A lower bound worked in full for hydrogen selenide (H₂Se), (4e, 4o)

The model geometry is C2v, with these bond lengths in Å: each Se–H 1.47. Angle: H1–Se–H2 91°. H is the Coulomb Hamiltonian of 4 electrons in the 4 natural orbitals of a ¹A₁ CASSCF/def2-SVP solution, with 16 inner orbitals (8 a₁, 1 a₂, 4 b₁, 3 b₂) kept full.

Orbitals (C2v labels; main atomic weights):
1 (a₁): σ(Se–H); Se 4p 61%, H 1s 38%
2 (b₂): σ(Se–H); Se 4p 49%, H 1s 49%
3 (b₂): σ*(Se–H); Se 4p 49%, H 1s 49%
4 (a₁): σ*(Se–H); H 1s 50%, Se 4p 32%

With E_pq = Σ_σ a†_pσ a_qσ, and leaving out the constant energy of the nuclei and inner orbitals, H = Σ h_pq E_pq + ½ Σ (pq|rs)(E_pq E_rs − δ_qr E_ps). The integrals below, rounded to whole millihartrees (mEh), define this finite model, whose lower bounds say nothing about the continuum. Those not related to them by permutation symmetry are zero.
h₁₁ = −1718, h₂₂ = −1711, h₃₃ = −1142, h₄₄ = −1133, h₁₄ = −27, h₂₃ = −24
(11|11) = 430, (22|22) = 436, (33|33) = 427, (44|44) = 475, (11|22) = 412, (11|33) = 398, (11|44) = 436, (22|33) = 417, (22|44) = 432, (33|44) = 423
(12|12) = 98, (13|13) = 61, (14|14) = 80, (23|23) = 91, (24|24) = 73, (34|34) = 107
(11|14) = 4, (11|23) = 31, (12|13) = 62, (12|24) = −66, (12|34) = −94, (13|24) = −63, (13|34) = −71, (14|22) = −23, (14|23) = −67, (14|33) = −22, (14|44) = −21, (22|23) = 25, (23|33) = 15, (23|44) = 54, (24|34) = 79

Enclose its lowest singlet energy E by a trial state and a certificate short enough to check.

Energy bounds are rounded outwards (lower ones down, upper ones up), and floors on eigenvalues and the certificate's constant are rounded down. Gaps come from the printed energies.

The determinant Φ with occupations |2200⟩ has E₀ = 2h₁₁ + 2h₂₂ + (11|11) + (22|22) + 4(11|22) − 2(12|12) = −4540. These orthogonal functions have its spin:
E₃₂²Φ/2, with coupling to Φ (23|23) = 91, lies −2h₂₂ + 2h₃₃ − (22|22) + (33|33) − 4(11|22) + 4(11|33) + 2(12|12) − 2(13|13) = 1147 above it
E₄₁²Φ/2, with coupling to Φ (14|14) = 80, lies −2h₁₁ + 2h₄₄ − (11|11) + (44|44) − 4(11|22) + 4(22|44) + 2(12|12) − 2(24|24) = 1345 above it
E₃₁E₄₂Φ, with squared norm 4 and coupling to Φ 4(13|24) − 2(14|23) = −118
E₄₂²Φ/2, with coupling to Φ (24|24) = 73
E₃₁²Φ/2, with coupling to Φ (13|13) = 61
On Φ and these, H − E₀ has the lower triangle [0; 91, 1147; 80, 0, 1345; −118, 322, 322, 5200; 73, 107, 98, −64, 1327; 61, 98, 107, −64, 0, 1183]. The coefficients 1, −0.08, −0.06, 0.03, −0.04, −0.04 give E ≤ −4540 − 21.1828/1.0168 ≤ −4560.83. Full CI, which is numerically exact, gives E ≤ −4573.865, so the correlation energy E₀ − E is 33.865 mEh.

On 4 electrons, H is a sum over pairs of K = (h + h′)/3 + v, where h and h′ act on the pair's two electrons and v is their repulsion. A singlet has on average 3 singlet and 3 triplet pairs. Each costs at least K's lowest eigenvalue for its spin (the D condition). The normalized pair 11 has 2×(−1718)/3 + 430 = −715.3, and 12 has (−1718 − 1711)/3 + 412 ± 98. Here are K's blocks, as rounded lower triangles, each with a floor on its eigenvalues that was proved by exact elimination.
Singlet 11, 14, 22, 23, 33, 44: [−715.3; −7.1, −434.3; 98.0, −93.3, −704.7; 87.7, −157.0, 24.0, −443.0; 61.0, −100.4, 91.0, 9.9, −334.3; 80.0, −42.4, 73.0, 111.7, 107.0, −280.3] ≥ −832.2
Singlet 12, 13, 24, 34: [−633.0; 85.0, −494.3; −98.0, −161.0, −443.0; −130.0, −102.0, 125.0, −228.3] ≥ −691.3
Triplet 12, 13, 24, 34: [−829.0; −39.0, −616.3; −34.0, −27.0, −589.0; 4.0, −40.0, −33.0, −442.3] ≥ −842.0
Triplet 14, 23: [−594.3; −31.0, −625.0] ≥ −644.3
So E ≥ −3×832.2 − 3×842.0 = −5022.6, a gap of 1325% of the correlation energy.

Holes give the Q condition. The full shell has the Fock elements F₁₁ = −1718 + 430 + 2×412 − 98 + 2×398 − 61 + 2×436 − 80 = 965, F₂₂ = −1711 + 436 + 2×412 − 98 + 2×417 − 91 + 2×432 − 73 = 985, F₃₃ = −1142 + 427 + 2×398 − 61 + 2×417 − 91 + 2×423 − 107 = 1502, F₄₄ = −1133 + 475 + 2×436 − 80 + 2×432 − 73 + 2×423 − 107 = 1664, F₁₄ = 3 and F₂₃ = 45, and the energy tr(h + F) = −588. Its 4 holes have −F for h and the same repulsion, and form 3 singlet and 3 triplet pairs.
Singlet 11, 14, 22, 23, 33, 44: [−213.3; 4.2, −360.3; 98.0, −93.3, −220.7; 87.7, −157.0, 14.1, −321.0; 61.0, −100.4, 91.0, 0, −574.3; 80.0, −31.1, 73.0, 111.7, 107.0, −634.3] ≥ −748.9
Singlet 12, 13, 24, 34: [−140.0; 78.0, −363.3; −90.0, −161.0, −378.0; −130.0, −94.0, 118.0, −525.3] ≥ −603.6
Triplet 12, 13, 24, 34: [−336.0; −46.0, −485.3; −42.0, −27.0, −524.0; 4.0, −48.0, −40.0, −739.3] ≥ −757.0
Triplet 14, 23: [−520.3; −31.0, −503.0] ≥ −543.9
So E ≥ −588 − 3×748.9 − 3×757.0 = −5105.7, a gap of 1570%.

Subtracting squares first does better. Let γ_pq = ⟨E_pq⟩ and Γ_pq,rs = Σ_στ ⟨a†_pσ a†_qτ a_sτ a_rσ⟩ = Γ_qp,sr = Γ_rs,pq in a real state, so that ⟨H⟩ = Σ h_pq γ_pq + ½ Σ (pr|qs) Γ_pq,rs. ‖B‖² is ⟨B†B⟩ summed over any spin components, P†_pq = a†_p↑a†_q↓ + a†_q↑a†_p↓ (one term if p = q), and σ_pq = a†_p σ a_q with Pauli's matrices.
s₁ = ‖P†₁₃ + 0.98P†₁₂ − 0.8P†₂₄ − 0.11P†₃₄‖² = 5.225 − 1.9604γ₁₁ − 1.6004γ₂₂ − 1.0121γ₃₃ − 0.6521γ₄₄ + 1.788γ₁₄ − 2.136γ₂₃ + 0.9604Γ₁₂,₁₂ + 0.9604Γ₁₂,₂₁ + Γ₁₃,₁₃ + Γ₁₃,₃₁ + 0.64Γ₂₄,₂₄ + 0.64Γ₂₄,₄₂ + 0.0121Γ₃₄,₃₄ + 0.0121Γ₃₄,₄₃ + 1.96Γ₁₂,₁₃ − 1.568Γ₁₂,₂₄ + 1.96Γ₁₂,₃₁ − 0.2156Γ₁₂,₃₄ − 1.568Γ₁₂,₄₂ − 0.2156Γ₁₂,₄₃ − 1.6Γ₁₃,₂₄ − 0.22Γ₁₃,₃₄ − 1.6Γ₁₃,₄₂ − 0.22Γ₁₃,₄₃ + 0.176Γ₂₄,₃₄ + 0.176Γ₂₄,₄₃
s₂ = ‖P†₁₁ + 0.89P†₂₂ + 0.14P†₄₄ + 0.13P†₃₃‖² = 1.8286 − γ₁₁ − 0.7921γ₂₂ − 0.0169γ₃₃ − 0.0196γ₄₄ + 0.5Γ₁₁,₁₁ + 0.39605Γ₂₂,₂₂ + 0.00845Γ₃₃,₃₃ + 0.0098Γ₄₄,₄₄ + 0.89Γ₁₁,₂₂ + 0.13Γ₁₁,₃₃ + 0.14Γ₁₁,₄₄ + 0.1157Γ₂₂,₃₃ + 0.1246Γ₂₂,₄₄ + 0.0182Γ₃₃,₄₄
s₃ = ‖P†₂₃ + 0.79P†₁₁ − 0.58P†₁₄ + 0.09P†₄₄‖² = 3.305 − 0.9605γ₁₁ − γ₂₂ − γ₃₃ − 0.3445γ₄₄ + 1.0208γ₁₄ + 0.31205Γ₁₁,₁₁ + 0.3364Γ₁₄,₁₄ + 0.3364Γ₁₄,₄₁ + Γ₂₃,₂₃ + Γ₂₃,₃₂ + 0.00405Γ₄₄,₄₄ − 0.9164Γ₁₁,₁₄ + 1.58Γ₁₁,₂₃ + 0.0711Γ₁₁,₄₄ − 1.16Γ₁₄,₂₃ − 1.16Γ₁₄,₃₂ − 0.1044Γ₁₄,₄₄ + 0.18Γ₂₃,₄₄
s₄ = ‖P†₁₂ − 0.86P†₁₃ + 0.16P†₂₄ − 0.09P†₃₄‖² = 3.5466 − 1.7396γ₁₁ − 1.0256γ₂₂ − 0.7477γ₃₃ − 0.0337γ₄₄ − 0.4748γ₁₄ + 1.7488γ₂₃ + Γ₁₂,₁₂ + Γ₁₂,₂₁ + 0.7396Γ₁₃,₁₃ + 0.7396Γ₁₃,₃₁ + 0.0256Γ₂₄,₂₄ + 0.0256Γ₂₄,₄₂ + 0.0081Γ₃₄,₃₄ + 0.0081Γ₃₄,₄₃ − 1.72Γ₁₂,₁₃ + 0.32Γ₁₂,₂₄ − 1.72Γ₁₂,₃₁ − 0.18Γ₁₂,₃₄ + 0.32Γ₁₂,₄₂ − 0.18Γ₁₂,₄₃ − 0.2752Γ₁₃,₂₄ + 0.1548Γ₁₃,₃₄ − 0.2752Γ₁₃,₄₂ + 0.1548Γ₁₃,₄₃ − 0.0288Γ₂₄,₃₄ − 0.0288Γ₂₄,₄₃
s₅ = ‖P†₁₄ − 0.86P†₂₃ − 0.5P†₂₂ − 0.06P†₃₃‖² = 3.7328 − γ₁₁ − 0.9896γ₂₂ − 0.7432γ₃₃ − γ₄₄ − 0.9632γ₂₃ + Γ₁₄,₁₄ + Γ₁₄,₄₁ + 0.125Γ₂₂,₂₂ + 0.7396Γ₂₃,₂₃ + 0.7396Γ₂₃,₃₂ + 0.0018Γ₃₃,₃₃ − Γ₁₄,₂₂ − 1.72Γ₁₄,₂₃ − 1.72Γ₁₄,₃₂ − 0.12Γ₁₄,₃₃ + 0.86Γ₂₂,₂₃ + 0.03Γ₂₂,₃₃ + 0.1032Γ₂₃,₃₃
s₆ = ‖σ₂₃ − 0.84σ₁₄ − 0.13σ₃₂ + 0.12σ₄₁‖² = 0.0432γ₁₁ + 0.0507γ₂₂ + 3γ₃₃ + 2.1168γ₄₄ − 1.44Γ₁₄,₁₄ − 0.72Γ₁₄,₄₁ − 2.0338Γ₂₃,₂₃ − 1.0169Γ₂₃,₃₂ + 0.6048Γ₁₁,₄₄ − 0.9168Γ₁₂,₃₄ − 0.4584Γ₁₂,₄₃ + 3.4224Γ₁₃,₂₄ + 1.7112Γ₁₃,₄₂ + 0.78Γ₂₂,₃₃
s₇ = ‖σ₂₄ − 0.82σ₁₃ + 0.1σ₃₁ − 0.1σ₄₂‖² = 0.03γ₁₁ + 0.03γ₂₂ + 2.0172γ₃₃ + 3γ₄₄ − 1.3648Γ₁₃,₁₃ − 0.6824Γ₁₃,₃₁ − 2.02Γ₂₄,₂₄ − 1.01Γ₂₄,₄₂ + 0.492Γ₁₁,₃₃ − 0.364Γ₁₂,₃₄ − 0.728Γ₁₂,₄₃ + 3.32Γ₁₄,₂₃ + 1.66Γ₁₄,₃₂ + 0.6Γ₂₂,₄₄
s₈ = ‖E₂₃ − 0.78E₁₄ + 0.17E₃₂ − 0.17E₄₁‖² = 0.0289γ₁₁ + 0.0289γ₂₂ + γ₃₃ + 0.6084γ₄₄ + 0.6373Γ₁₄,₄₁ + 1.0289Γ₂₃,₃₂ + 0.2652Γ₁₁,₄₄ − 0.6052Γ₁₂,₄₃ − 1.6178Γ₁₃,₄₂ + 0.34Γ₂₂,₃₃
s₉ = ‖E₁₄ + 0.79E₂₃ + 0.02E₄₁ − 0.02E₃₂‖² = 0.0004γ₁₁ + 0.0004γ₂₂ + 0.6241γ₃₃ + γ₄₄ + 1.0004Γ₁₄,₄₁ + 0.6245Γ₂₃,₃₂ + 0.04Γ₁₁,₄₄ − 0.0084Γ₁₂,₄₃ + 1.5792Γ₁₃,₄₂ − 0.0316Γ₂₂,₃₃

In ⟨H⟩ − 81.4s₁ − 108s₂ − 68s₃ − 26.8s₄ − 113s₅ − 61.8s₆ − 68.4s₇ − 19s₈ − 4s₉, these coefficients change:
constant: −5.225×81.4 − 1.8286×108 − 3.305×68 − 3.5466×26.8 − 3.7328×113 ≥ −1364.4
γ₁₁: −1718 + 1.9604×81.4 + 108 + 0.9605×68 + 1.7396×26.8 + 113 − 0.0432×61.8 − 0.03×68.4 − 0.0289×19 − 0.0004×4 ≈ −1230.76
γ₂₂: −1711 + 1.6004×81.4 + 0.7921×108 + 68 + 1.0256×26.8 + 0.9896×113 − 0.0507×61.8 − 0.03×68.4 − 0.0289×19 − 0.0004×4 ≈ −1293.61
γ₃₃: −1142 + 1.0121×81.4 + 0.0169×108 + 68 + 0.7477×26.8 + 0.7432×113 − 3×61.8 − 2.0172×68.4 − 19 − 0.6241×4 ≈ −1230.64
γ₄₄: −1133 + 0.6521×81.4 + 0.0196×108 + 0.3445×68 + 0.0337×26.8 + 113 − 2.1168×61.8 − 3×68.4 − 0.6084×19 − 4 ≈ −1292.05
γ₁₄: −54 − 1.788×81.4 − 1.0208×68 + 0.4748×26.8 ≈ −256.23
γ₂₃: −48 + 2.136×81.4 − 1.7488×26.8 + 0.9632×113 ≈ 187.84
Γ₁₁,₁₁: 215 − 0.5×108 − 0.31205×68 ≈ 139.78
Γ₁₂,₁₂: 412 − 0.9604×81.4 − 26.8 ≈ 307.02
Γ₁₂,₂₁: 98 − 0.9604×81.4 − 26.8 ≈ −6.98
Γ₁₃,₁₃: 398 − 81.4 − 0.7396×26.8 + 1.3648×68.4 ≈ 390.13
Γ₁₃,₃₁: 61 − 81.4 − 0.7396×26.8 + 0.6824×68.4 ≈ 6.45
Γ₁₄,₁₄: 436 − 0.3364×68 − 113 + 1.44×61.8 ≈ 389.12
Γ₁₄,₄₁: 80 − 0.3364×68 − 113 + 0.72×61.8 − 0.6373×19 − 1.0004×4 ≈ −27.49
Γ₂₂,₂₂: 218 − 0.39605×108 − 0.125×113 ≈ 161.1
Γ₂₃,₂₃: 417 − 68 − 0.7396×113 + 2.0338×61.8 ≈ 391.11
Γ₂₃,₃₂: 91 − 68 − 0.7396×113 + 1.0169×61.8 − 1.0289×19 − 0.6245×4 ≈ −19.78
Γ₂₄,₂₄: 432 − 0.64×81.4 − 0.0256×26.8 + 2.02×68.4 ≈ 517.39
Γ₂₄,₄₂: 73 − 0.64×81.4 − 0.0256×26.8 + 1.01×68.4 ≈ 89.3
Γ₃₃,₃₃: 213.5 − 0.00845×108 − 0.0018×113 ≈ 212.38
Γ₃₄,₃₄: 423 − 0.0121×81.4 − 0.0081×26.8 ≈ 421.8
Γ₃₄,₄₃: 107 − 0.0121×81.4 − 0.0081×26.8 ≈ 105.8
Γ₄₄,₄₄: 237.5 − 0.0098×108 − 0.00405×68 ≈ 236.17
Γ₁₁,₁₄: 8 + 0.9164×68 ≈ 70.32
Γ₁₁,₂₂: 98 − 0.89×108 = 1.88
Γ₁₁,₂₃: 124 − 1.58×68 = 16.56
Γ₁₁,₃₃: 61 − 0.13×108 − 0.492×68.4 ≈ 13.31
Γ₁₁,₄₄: 80 − 0.14×108 − 0.0711×68 − 0.6048×61.8 − 0.2652×19 − 0.04×4 ≈ 17.47
Γ₁₂,₁₃: 62 − 1.96×81.4 + 1.72×26.8 ≈ −51.45
Γ₁₂,₂₄: −132 + 1.568×81.4 − 0.32×26.8 ≈ −12.94
Γ₁₂,₃₁: 124 − 1.96×81.4 + 1.72×26.8 ≈ 10.55
Γ₁₂,₃₄: −126 + 0.2156×81.4 + 0.18×26.8 + 0.9168×61.8 + 0.364×68.4 ≈ −22.07
Γ₁₂,₄₂: −46 + 1.568×81.4 − 0.32×26.8 ≈ 73.06
Γ₁₂,₄₃: −134 + 0.2156×81.4 + 0.18×26.8 + 0.4584×61.8 + 0.728×68.4 + 0.6052×19 + 0.0084×4 ≈ −21.97
Γ₁₃,₂₄: −188 + 1.6×81.4 + 0.2752×26.8 − 3.4224×61.8 ≈ −261.89
Γ₁₃,₃₄: −142 + 0.22×81.4 − 0.1548×26.8 ≈ −128.24
Γ₁₃,₄₂: −134 + 1.6×81.4 + 0.2752×26.8 − 1.7112×61.8 + 1.6178×19 − 1.5792×4 ≈ −77.72
Γ₁₃,₄₃: −44 + 0.22×81.4 − 0.1548×26.8 ≈ −30.24
Γ₁₄,₂₂: −132 + 113 = −19
Γ₁₄,₂₃: −188 + 1.16×68 + 1.72×113 − 3.32×68.4 ≈ −141.85
Γ₁₄,₃₂: −126 + 1.16×68 + 1.72×113 − 1.66×68.4 ≈ 33.7
Γ₁₄,₃₃: −142 + 0.12×113 = −128.44
Γ₁₄,₄₄: −42 + 0.1044×68 ≈ −34.9
Γ₂₂,₂₃: 50 − 0.86×113 = −47.18
Γ₂₂,₃₃: 91 − 0.1157×108 − 0.03×113 − 0.78×61.8 − 0.34×19 + 0.0316×4 ≈ 20.58
Γ₂₂,₄₄: 73 − 0.1246×108 − 0.6×68.4 ≈ 18.5
Γ₂₃,₃₃: 30 − 0.1032×113 ≈ 18.34
Γ₂₃,₄₄: 158 − 0.18×68 = 145.76
Γ₂₄,₃₄: 108 − 0.176×81.4 + 0.0288×26.8 ≈ 94.45
Γ₂₄,₄₃: 158 − 0.176×81.4 + 0.0288×26.8 ≈ 144.45
Γ₃₃,₄₄: 107 − 0.0182×108 ≈ 105.03
Sharing each, unrounded, among its equal moments gives new integrals, and a new K.
Singlet 11, 14, 22, 23, 33, 44: [−540.95; −10.67, −479.31; 1.88, −13.44, −540.20; 11.71, −54.08, 10.91, −470.08; 13.31, −90.82, 20.58, 57.24, −395.66; 17.47, −85.07, 18.50, 103.07, 105.03, −389.03] ≥ −543.57
Singlet 12, 13, 24, 34: [−541.41; 10.86, −423.88; −12.65, −169.80, −255.20; −22.02, −121.95, 150.75, −313.30] ≥ −543.54
Triplet 12, 13, 24, 34: [−527.46; 0.31, −436.79; −0.29, −92.09, −433.80; −0.05, −6.29, 6.31, −524.90] ≥ −527.47
Triplet 14, 23: [−424.33; −87.77, −430.52] ≥ −515.26
So E ≥ −1364.4 − 3×543.57 − 3×527.47 = −4577.52, a gap of 11%, and with the short trial state −4577.52 ≤ E ≤ −4560.83.

What each square buys, with the weights optimized afresh each time:
square | E ≥ with those up to it | E ≥ with all but it
s₁ | −4809 | −4762.1
s₂ | −4676.1 | −4761.8
s₃ | −4660.3 | −4626.9
s₄ | −4636.0 | −4623.2
s₅ | −4614.3 | −4625.7
s₆ | −4600.3 | −4605.0
s₇ | −4582.3 | −4599.2
s₈ | −4576.7 | −4582.3
s₉ | −4576.6 | −4576.7

A semidefinite program over all squares of aa, a†a† and a†a (DQG) certifies −4574.653 (a gap of 2.3%, in 0.03 s). Adding T1 and T2′, the sums of two squares of cubic operators whose three-electron terms cancel, gives −4573.866 (exact but for rounding).